Lower bounds from spin-reflection positivity for a C₁₀H₁₀ non-Kekulé diradical with one square in the Pariser–Parr–Pople model

The molecule is C₁₀H₁₀, with the SMILES [CH2]C=CC=C1C(=C)C=C1[CH2]. Its 10 carbons, numbered in that order, have one π orbital each, and the 10 bonds are 1–2–…–7, 8–9–10, 5–9 and 6–8. The Hamiltonian is H = −t Σ hᵢⱼ + U Σ nᵢ↑nᵢ↓ + Σ Vᵢⱼ(nᵢ − 1)(nⱼ − 1), where hᵢⱼ = Σσ (c†ᵢσ cⱼσ + h.c.) hops along a bond. Here t = 2.4 eV and U = 11.13 eV. The geometry is idealized as flat, with bonds of 1.4 Å, regular rings, radial bonds from the rings and 120° angles in the chains; 1–2–3–4, 2–3–4–5 and 3–4–5–9 are trans. The last sum has each pair of atoms once. At r Å apart, Vᵢⱼ is the Mataga–Nishimoto form U/(1 + Ur/14.4) rounded to 0.01 eV, which at the shortest distances gives 5.35 eV at 1.40 Å, 4.40 eV at 1.98 Å and 3.87 eV at 2.425 Å.

E(M) is the lowest energy of this finite lattice model with 10 π electrons and Sᶻ = M, that is, with total spin at least M. We certify these energies and the spin gap.

Bounds are rounded outwards (lower ones down, upper ones up), unless marked ≈. Differences and percentages come from the printed numbers, and errors marked < are rounded up.

Atoms 1, 3, 5, 7, 8 and 10 form one sublattice, against four in the other, and we start from half the difference, M = 1. Exchange particles and holes for the down spins, with a sign on one sublattice. A state becomes a 210×210 matrix W, indexed by the occupations a of six up electrons and b of six down holes. H acts as L(W) = TW + WT + D∘W, where T is the spinless hopping, ∘ multiplies entries, and D(a, b) = ½Σᵢⱼ Vᵢⱼ(aᵢ − bᵢ)(aⱼ − bⱼ) with Vᵢᵢ = 11.13 eV. Moving one electron from atom 1 to 2 costs D = 11.13 − 5.35 = 5.78 eV. The matrix V has no eigenvalue below 4.52 eV, so the cross term −a·Vb is minus a Gram matrix.

Replacing a Hermitian W by |W| can't raise that term and changes no other, so some lowest state has W₀ ⪰ 0 (Lieb). If W ≻ 0 and L(W) ⪰ eW, then E(1) tr(W₀W) = tr(W₀L(W)) ≥ e tr(W₀W). This matrix form of Barta's bound needs only 210×210 factorizations for 44,100 amplitudes. The Hückel levels are ±5.680, ±3.914, ±2.400, ±2.062 and 0 (twice) eV. W = 1 has L(W) = 2T, so the lowest six give e ≈ 2×(−14.056) = −28.112 eV. The best determinant found gives −15.35267 eV and a converged Lanczos vector −16.99675 eV. Errors below are measured from the latter, as shares of the correlation energy between the two, 1.64408 eV.

The matrix exp(−βT) is a projected spin-density-wave state, and multiplying its entries by exp(−gD), a Jastrow factor, keeps it positive (β and g are in 1/eV). With tr W² = 1 and δ = 10⁻⁷ added to the diagonal, the largest e and the Rayleigh quotient bracket E(1) (a dash is below −100):

β | g = 0 | g = 0.02 | g = 0.05 | g = 0.07 | g = 0.1
0.15 | [−20.4, −12.4] | [−20.9, −11.7] | [−21.7, −10.5] | [−22.2, −9.7] | [−22.9, −8.5]
0.3 | [−65, −15.2] | [−24.9, −15.2] | [−18.8, −14.8] | [−19.3, −14.2] | [−20.2, −13.2]
0.4 | [–, −15.3] | [−52, −15.7] | [−18.6, −15.8] | [−18.4, −15.5] | [−19.2, −14.7]
0.7 | [–, −14.6] | [–, −15.5] | [−34, −16.39] | [−22.4, −16.58] | [−19.4, −16.35]
1.5 | [–, −13.7] | [–, −14.8] | [−58, −16.02] | [−43, −16.46] | [−32, −16.60]
3 | [–, −13.5] | [–, −14.6] | [−89, −15.8] | [−85, −16.34] | [−86, −16.54]

The best lower bound here, at β = 0.4 and g = 0.07, errs by 85%, and the best upper bound, at β = 1.5 and g = 0.1, by 24%. The latter state's own lower bound is worse than that of W = 1. Lanczos vectors grown from W = 1 needn't be positive, so δ is tuned for their lower bounds.

steps | least eigenvalue of W | δ | E(1) ≥ | error | E(1) ≤ | error
4 | −0.03 | 0.1 | −20.79 | 231% | −14.360 | 160%
8 | −0.01 | 0.1 | −19.71 | 165% | −16.607 | 24%
12 | −0.007 | 0.1 | −22.01 | 305% | −16.976 | 1.3%
16 | −7×10⁻⁴ | 0.003 | −19.50 | 152% | −16.9954 | 0.082%
24 | −6×10⁻⁵ | 3×10⁻⁴ | −17.31 | 19% | −16.99673 | 0.0012%
32 | −2×10⁻⁶ | 3×10⁻⁵ | −17.060 | 3.8% | −16.99675 | <0.0007%

After 89 Lanczos steps, W's eigenvalues begin 0.873, 0.234, 0.213, 0.176 and 0.161. With δ = 10⁻⁹ it proves −16.99676 ≤ E(1) ≤ −16.99675 eV, in 0.5 s. Other sectors go the same way.

M | size of W | free electrons | E(M) ≥ | E(M) ≤ | E(M) − E(M − 1)
0 | 252 | −28.112 | −16.9968 | −16.9967 | –
1 | 210 | −28.112 | −16.9968 | −16.9967 | [−0.0001, 0.0001]
2 | 120 | −23.988 | −14.4977 | −14.4976 | [2.4990, 2.4992]
3 | 45 | −19.188 | −11.5601 | −11.5599 | [2.9375, 2.9378]
4 | 10 | −11.360 | −6.9921 | −6.9920 | [4.5678, 4.5681]
5 | 1 | 0.000 | 0.0000 | 0.0000 | [6.9920, 6.9921]

So E(1) belongs to a triplet, no state lies more than 0.0001 eV below it, and the lowest state of higher spin is 2.4990 to 2.4992 eV above it, against 4.124 eV for free electrons.